The bottom of a frustrated band on an infinite decorated chain of four sites per cell

The operator cᵢ† puts a particle on site i. H is the sum of h over all shifts of the site numbers by multiples of 4. Enclose the lowest one-particle energy E₀ for
  (a) h = (−c₁†c₂ − 2c₁†c₃ − 2c₁†c₄ − c₁†c₆ − c₂†c₆ + c₃†c₆ − 2c₃†c₇ − 2c₄†c₆ + h.c.) + c₁†c₁ + c₂†c₂ + c₃†c₃ + c₄†c₄
  (b) h = (2c₁†c₂ + 2c₁†c₃ − 2c₁†c₄ − c₁†c₆ + 2c₂†c₆ − 2c₃†c₆ − c₃†c₇ − 2c₄†c₆ + h.c.) + 2c₂†c₂ + 2c₃†c₃ − c₄†c₄
  (c) h = (c₁†c₂ + c₁†c₃ + c₁†c₄ + c₁†c₆ − c₂†c₆ + c₃†c₆ − c₃†c₇ − c₄†c₆ + h.c.) + c₁†c₁ + 2c₂†c₂ + 2c₃†c₃
  (d) h = (−2c₁†c₂ + c₁†c₃ + c₁†c₄ − 2c₁†c₆ − 2c₂†c₆ − 2c₃†c₆ + c₃†c₇ + c₄†c₆ + h.c.) + c₄†c₄

Bounds are rounded outwards (lower ones down, upper ones up). Percentages come from the rounded numbers as printed.

(a) For amplitudes that gain a phase z = exp(ik) per cell, H becomes
  [1, −1 − z, −2, −2]
  [−1 − z⁻¹, 1 − z − z⁻¹, z⁻¹, −2z⁻¹]
  [−2, z, 1 − 2z − 2z⁻¹, 0]
  [−2, −2z, 0, 1]
Making every hopping negative can only lower E₀, as replacing ψ by |ψ| shows. The least ratio Hψ/ψ of any positive ψ is then a lower bound (Barta). With all hoppings negative and z = 1, (7, 8, 9, 5) goes to (−37, −41, −49, −25), so E₀ ≥ −49/9 ≥ −5.45.

With the true signs, and x = cos k in [−1, 1], the leading minors of H + 4.1 are
  5.1
  −12.2x + 24.01 ≥ 11.81, least at x = 1
  48.8x² − 146.26x + 100.951 ≥ 3.491, least at x = 1
  248.88x² − 550.726x + 301.9701 ≥ 0.1241, least at x = 1
The last is never negative and the others are positive, so by Sylvester's criterion E₀ ≥ −4.1. But det(H + 4) = 240x² − 508x + 266 is −2 at x = 1, so a level lies below −4.

Hence −4.1 ≤ E₀ ≤ −4, a gap of 2.0% of the upper bound's depth below the spectrum's mean (at 1). Numerically (uncertified) E₀ ≈ −4.0953, so the upper bound has 95% of the slack.

(b) Now H(z) is
  [0, 2 − z, 2, −2]
  [2 − z⁻¹, 2 + 2z + 2z⁻¹, −2z⁻¹, −2z⁻¹]
  [2, −2z, 2 − z − z⁻¹, 0]
  [−2, −2z, 0, −1]
With all hoppings negative and z = 1, (4, 5, 3, 3) goes to (−27, −34, −18, −21), so E₀ ≥ −7.

With the true signs, the leading minors of H + 5.9 are
  5.9
  27.6x + 41.61 ≥ 14.01, least at x = −1
  −55.2x² + 102.82x + 281.519 ≥ 123.499, least at x = −1
  −270.48x² + 630.218x + 944.1631 ≥ 43.4651, least at x = −1
So E₀ ≥ −5.9. But det(H + 5.8) = −261.12x² + 603.264x + 861.1456 is −3.2384 at x = −1, so a level lies below −5.8.

Hence −5.9 ≤ E₀ ≤ −5.8, a gap of 1.5% of the upper bound's depth below the spectrum's mean (at 3/4). Numerically E₀ ≈ −5.8072, so the lower bound has 93% of the slack.

(c) Now H(z) is
  [1, 1 + z, 1, 1]
  [1 + z⁻¹, 2 − z − z⁻¹, z⁻¹, −z⁻¹]
  [1, z, 2 − z − z⁻¹, 0]
  [1, −z, 0, 0]
With all hoppings negative and z = 1, (4, 5, 3, 3) goes to (−12, −14, −9, −9), so E₀ ≥ −3.

With the true signs, the leading minors of H + 2.4 are
  3.4
  −8.8x + 12.96 ≥ 4.16, least at x = 1
  17.6x² − 60.64x + 51.224 ≥ 8.184, least at x = 1
  42.24x² − 125.936x + 83.8176 ≥ 0.1216, least at x = 1
So E₀ ≥ −2.4. But det(H + 2.3) = 39.56x² − 112.728x + 70.3991 is −2.7689 at x = 1, so a level lies below −2.3.

Hence −2.4 ≤ E₀ ≤ −2.3, a gap of 2.8% of the upper bound's depth below the spectrum's mean (at 5/4). Numerically E₀ ≈ −2.3962, so the upper bound has 96% of the slack.

(d) Now H(z) is
  [0, −2 − 2z, 1, 1]
  [−2 − 2z⁻¹, −2z − 2z⁻¹, −2z⁻¹, z⁻¹]
  [1, −2z, z + z⁻¹, 0]
  [1, z, 0, 1]
With all hoppings negative and z = 1, (5, 8, 4, 2) goes to (−38, −62, −29, −11), so E₀ ≥ −31/4 = −7.75.

With the true signs, the leading minors of H + 6.9 are
  6.9
  −35.6x + 39.61 ≥ 4.01, least at x = 1
  −71.2x² − 154.42x + 246.809 ≥ 21.189, least at x = 1
  −562.48x² − 1255.518x + 1835.9711 ≥ 17.9731, least at x = 1
So E₀ ≥ −6.9. But det(H + 6.8) = −549.12x² − 1212.064x + 1714.7696 is −46.4144 at x = 1, so a level lies below −6.8.

Hence −6.9 ≤ E₀ ≤ −6.8, a gap of 1.4% of the upper bound's depth below the spectrum's mean (at 1/4). Numerically E₀ ≈ −6.8728, so the upper bound has 73% of the slack.